Is there a gap in a qutrit chain with the moves 02 ↔ 11 ↔ 20 and 12 ↔ 21?

Each site of an infinite chain has the states |0⟩, |1⟩, |2⟩, and H = Σhᵢ, where hᵢ acts on 2 consecutive sites as P₁ + P₂ + P₃, with orthogonal projectors on
P₁: 3|02⟩ − |11⟩ + 2|20⟩
P₂: |12⟩ + |21⟩
P₃: |10⟩
Bound Δ, the infimum of the positive spectrum over all finite defects and domain walls between zero-energy states.

All bounds are rounded outwards (lower ones down, upper ones up).

The moves conserve the count N(1) + 2N(2). Up to period 3, the repeating patterns on which no term acts are 0 and 2.

On 3 sites, h₁+h₂ splits the strings on which it acts into connected classes:
002 011 020 110 200: [[9,−3,6,0,0], [−3,1,−2,0,0], [6,−2,13,−3,6], [0,0,−3,15,−2], [0,0,6,−2,4]]/14, characteristic polynomial x²(x − 1)(98x² − 196x + 73), eigenvalues 0 (×2), (14 − 5√2)/14, 1, (14 + 5√2)/14
010 (and 2 more with this spectrum): 1
012 021 102 111 120 201 210: [[7,7,0,0,0,0,0], [7,16,0,−3,0,6,0], [0,0,23,−3,6,0,0], [0,−3,−3,2,−2,−2,0], [0,0,6,−2,11,0,7], [0,6,0,−2,0,4,0], [0,0,0,0,7,0,21]]/14, characteristic polynomial x(784x⁶ − 4704x⁵ + 10496x⁴ − 10624x³ + 4754x² − 804x + 17), eigenvalues 0, 0.0245, 0.405, 0.446, 1.55, …
022 112 121 202 211 220: [[9,−3,0,6,0,0], [−3,8,7,−2,0,0], [0,7,14,0,7,0], [6,−2,0,13,−3,6], [0,0,7,−3,8,−2], [0,0,0,6,−2,4]]/14, characteristic polynomial x²(28x² − 30x + 7)(28x² − 82x + 59), eigenvalues 0 (×2), (15 − √29)/28, (15 + √29)/28, (41 − √29)/28, (41 + √29)/28
122 212 221: [[1,1,0], [1,2,1], [0,1,1]]/2, eigenvalues 0, 1/2, 3/2

Lower bounds. Let εₘ be the least nonzero level of m consecutive terms with open ends. Terms more than 1 apart commute, so their products are ≥ 0, and ‖h‖ ≤ 1. Squaring the block and adding its translates, as Knabe did, then gives Δ ≥ (mεₘ − 1)/(m − 1), which no length below makes positive. A semidefinite program also looks for a γ for which H² − γH splits into positive m-term pieces and positive distant products, so Δ ≥ γ.
m | largest matrix | εₘ ≥ | in the class of | unknowns in the program | γ | seconds
2 | 7 | 0.0245 | 012 | 3 | fails (≈ −0.69) | 0.01
3 | 19 | 0.0111 | 0122 | 43 | fails (≈ −0.078) | 0.03
4 | 51 | 0.00648 | 01222 | 456 | fails (≈ −0.011) | 0.2
5 | 141 | 0.00423 | 012222 | – | not run | 0.07

Upper bounds. H maps a finite defect in such patterns only to other shapes and positions of it, and any positive level among these is at least Δ (z is the Bloch phase per step, tried at ±1). A search of hundreds of defects for low levels gave these examples:
- …000 1 000… cannot move. On it H = 1.
- …000 2 000… and …000 11 000… form a closed class, which travels in steps of 1. On it 14H = [[13+6z+6z⁻¹,−3−2z⁻¹], [−3−2z,15]]. At z = −1 the lowest level is (8 − 5√2)/14 ≤ 0.06636.
- …222 1 222… only hops, in steps of 1. On it 2H = 2 + z + z⁻¹. Its rank is 0 at z = −1 but 1 at z = 1. So a band rises continuously from zero, as about 0.50 times the squared change in wave number.

Hence Δ = 0, and no block of any length could give a positive bound.